Ground-state energy of soft matter in 4 dimensions with the dome-shaped repulsion max(0, 1 − (r/2)²)³

Identical classical particles lie in 4 dimensions at mean density 1, with the pair energy v(r) = max(0, 1 − (r/2)²)³. They may coincide. Bound e₀, the infimum of the energy per particle e over all periodic configurations, with any cell and any number of particles in it.

Bounds are rounded outwards (lower ones down, upper ones up). Unless stated otherwise, gaps come from the printed bounds.

Poisson summation gives, for any smooth and rapidly falling radial h,
e = [ĥ(0) − h(0)]/2 + ½ Σ n (v − h)(r) + ½ Σ m ĥ(k),
where n is the mean number of partners at distance r, m ≥ 0 is the Bragg intensity at |k| > 0 (1 for each reciprocal vector of a lattice), and transforms use exp(−2πik·x). The first term is Cohn and Kumar's bound if h ≤ v and ĥ ≥ 0. Numerically v̂(0) = 7.896, and v̂ dips to −0.071 at k = 0.79, so h = v isn't allowed. The D₄ crystal has its first Bragg shell at 1.189, and putting that at the dip would take (1.189/0.79)⁴ = 5.1 particles per site.

The best trial crystal from a wider scan, and four of its rivals, with each pair on a site costing v(0) = 1. Both v and e use the unrounded r, and e covers all shells, with the tail bounded.
crystal | per site | first three r (n) on other sites | v(r) | e, at most
D₄ | 5 | 1.778 (120), 2.515 (120), 3.08 (480) | 0.00919, 0, 0 | 2.5512
D₄ | 6 | 1.861 (144), 2.632 (144), 3.224 (576) | 0.00240, 0, 0 | 2.674
D₄ | 4 | 1.682 (96), 2.378 (96), 2.913 (384) | 0.0251, 0, 0 | 2.707
A₄ | 5 | 1.729 (100), 2.446 (150), 2.995 (300) | 0.0161, 0, 0 | 2.804
A₄* | 4 | 1.547 (40), 1.894 (80), 2.446 (80) | 0.0649, 0.00109, 0 | 2.842

A certificate of degree 3. With x = 0.4πr² and y = πk²/0.4, the transform takes x, x², x³ times e⁻ˣ to 2 − y, 6 − 6y + y², 24 − 36y + 12y² − y³ times 0.4^(−2) e⁻ʸ. So
h = (0.999 + 0.142x + 0.037x² − 0.0265x³) e⁻ˣ has
ĥ = 0.4^(−2) (0.869 + 0.59y − 0.281y² + 0.0265y³) e⁻ʸ.
Interval arithmetic proves h ≤ v and ĥ ≥ 0. It's nearly tight at r = 0 (v = 1.000, h = 0.9990), r = 1.8 (v = 0.006859, h = 0.006853) and k = 0.86 (ĥ = 0.00016). With ĥ(0) = 5.4313 it gives e₀ ≥ 2.21.

Higher degrees, verified in the same way, with the best of five widths. Gaps are relative to the correlation energy, 1.397, by which the upper bound undercuts the 3.948 of uncorrelated particles. The shells (uncertified) are the first with a weight over 0.001 in the relaxed optimum, the cheapest n, m ≥ 0 that obey Poisson's formula to that degree. No configuration need have them.
degree | x/πr² | r (n) | k (m) | lower bound | gap | seconds (for that width)
3 | 0.4 | 0 (3.43), 1.798 (143) | 0.861 (35) | 2.220 | 24% | 0.04
7 | 0.4 | 0 (3.89), 1.796 (133), 2.902 (523) | 0.812 (27.2), 1.326 (124) | 2.424 | 9.1% | 0.05
15 | 0.6 | 0 (3.96), 1.797 (131), 2.828 (389) | 0.807 (26.5), 1.269 (77.7) | 2.450 | 7.2% | 0.08
27 | 0.6 | 0 (3.97), 1.797 (131), 2.822 (376) | 0.807 (26.4), 1.266 (75.8) | 2.4522 | 7.1% | 0.1
41 | 1 | 0 (3.96), 1.797 (131), 2.822 (376) | 0.806 (26.4), 1.266 (75.7) | 2.4522 | 7.1% | 0.3
So 2.4522 ≤ e₀ ≤ 2.5512.

The gap, from unrounded values, shell by shell in the best trial state:
shell | n or m | share of gap
r = 0 | 4 | under 0.1%
r = 1.778 | 120 | 3.6%
r = 2.515 | 120 | 45.1%
k = 0.795 | 24 | 3.7%
k = 1.125 | 24 | 33.6%
k = 1.377 | 96 | 6.2%
Farther shells supply 7.8%.

The last h also proves e₀ ≥ 2.9522ρ − 0.5 at every density ρ. If no two particles are closer than r₀, h ≤ v is only needed beyond it, and degree 41 gives e ≥ 2.4608 for r₀ = 0.1, e ≥ 2.4884 for r₀ = 0.2 and e ≥ 2.5571 for r₀ = 0.3. So no configuration that keeps all particles 0.3 apart can reach e₀.